A particle in a wavy disc with the harmonic 4

A hard wall follows (0.6ρ cos t, ρ sin t), with ρ = 1 + 0.05 cos 4t. Bound the lowest eigenvalue λ of the continuum −∇² inside.

Bounds, including those on the sums u and v, are rounded outwards (lower ones down, upper ones up). Percentages come from the printed bounds.

The area is 0.60075π, so Faber–Krahn gives λ ≥ 9.626. In polar coordinates, these two sums solve −∇²ψ = k²ψ exactly, for k = 3.27 and 3.31:

u = J₀(3.27r) − 0.57 J₂(3.27r) cos 2θ + 0.71 J₄(3.27r) cos 4θ + 0.01 J₆(3.27r) cos 6θ
v = J₀(3.31r) − 0.55 J₂(3.31r) cos 2θ + 0.65 J₄(3.31r) cos 4θ + 0.39 J₆(3.31r) cos 6θ

Along the part of the wall that symmetry doesn't repeat, with each term rounded to three decimals and left out if that gives zero:

t | r, θ | u on the wall | v on the wall
0° | 0.630, 0.0° | 0.189 − 0.209 + 0.027 = 0.007 | 0.175 − 0.204 + 0.026 + 0.001 = −0.002
7.5° | 0.635, 12.4° | 0.179 − 0.191 + 0.018 = 0.006 | 0.165 − 0.187 + 0.017 = −0.005
15° | 0.651, 24.1° | 0.151 − 0.145 − 0.003 = 0.003 | 0.136 − 0.142 − 0.003 − 0.001 = −0.010
22.5° | 0.674, 34.6° | 0.109 − 0.080 − 0.025 = 0.004 | 0.094 − 0.078 − 0.024 − 0.001 = −0.009
30° | 0.703, 43.9° | 0.056 − 0.009 − 0.039 = 0.008 | 0.041 − 0.009 − 0.038 = −0.006
37.5° | 0.739, 52.0° | −0.007 + 0.060 − 0.041 = 0.012 | −0.022 + 0.058 − 0.039 + 0.001 = −0.002
45° | 0.783, 59.0° | −0.079 + 0.122 − 0.032 = 0.011 | −0.094 + 0.119 − 0.030 + 0.002 = −0.003
52.5° | 0.836, 65.3° | −0.157 + 0.175 − 0.011 = 0.007 | −0.171 + 0.170 − 0.010 + 0.002 = −0.009
60° | 0.894, 70.9° | −0.233 + 0.217 + 0.020 = 0.004 | −0.245 + 0.210 + 0.019 + 0.002 = −0.014
67.5° | 0.952, 76.0° | −0.296 + 0.245 + 0.059 = 0.008 | −0.307 + 0.236 + 0.056 − 0.001 = −0.016
75° | 1.003, 80.9° | −0.340 + 0.259 + 0.098 = 0.017 | −0.348 + 0.249 + 0.093 − 0.004 = −0.010
82.5° | 1.038, 85.5° | −0.363 + 0.265 + 0.127 = 0.029 | −0.370 + 0.253 + 0.120 − 0.008 = −0.005
90° | 1.050, 90.0° | −0.370 + 0.266 + 0.138 = 0.034 | −0.377 + 0.254 + 0.130 − 0.010 = −0.003

A fine grid with a bound on the second derivative proves u ≥ 0.0026 and v ≤ −0.0017 on the whole wall. As v(0) = 1, a nodal domain of v lies inside, so λ ≤ 3.31² = 10.9561. If u were negative somewhere inside, that nodal domain would have the level 3.27², and so by Faber–Krahn an area of at least 0.5408π. For r ≤ 0.25, |Jₘ(x)| ≤ (x/2)ᵐ/m! gives u ≥ J₀(0.8175) − 0.049 > 0. The remaining area 0.53825π is too small. So u is positive, and by Barta λ ≥ 3.27² = 10.6929. Linear programs for the coefficients, which must leave a margin for the gaps in the grid, give:

highest order | lower | upper | gap/upper | time
0 | 5.2 | 14.6 | 64% | 0.1 s
2 | 9.7 | 11.6 | 16% | 0.3 s
4 | 10.75 | 10.93 | 1.6% | 0.5 s
8 | 10.815 | 10.847 | 0.30% | 0.5 s
14 | 10.8282 | 10.8344 | 0.057% | 0.9 s
22 | 10.8302 | 10.8324 | 0.020% | 1.2 s

The best lower bound, 10.8302, beats Faber–Krahn by 13%.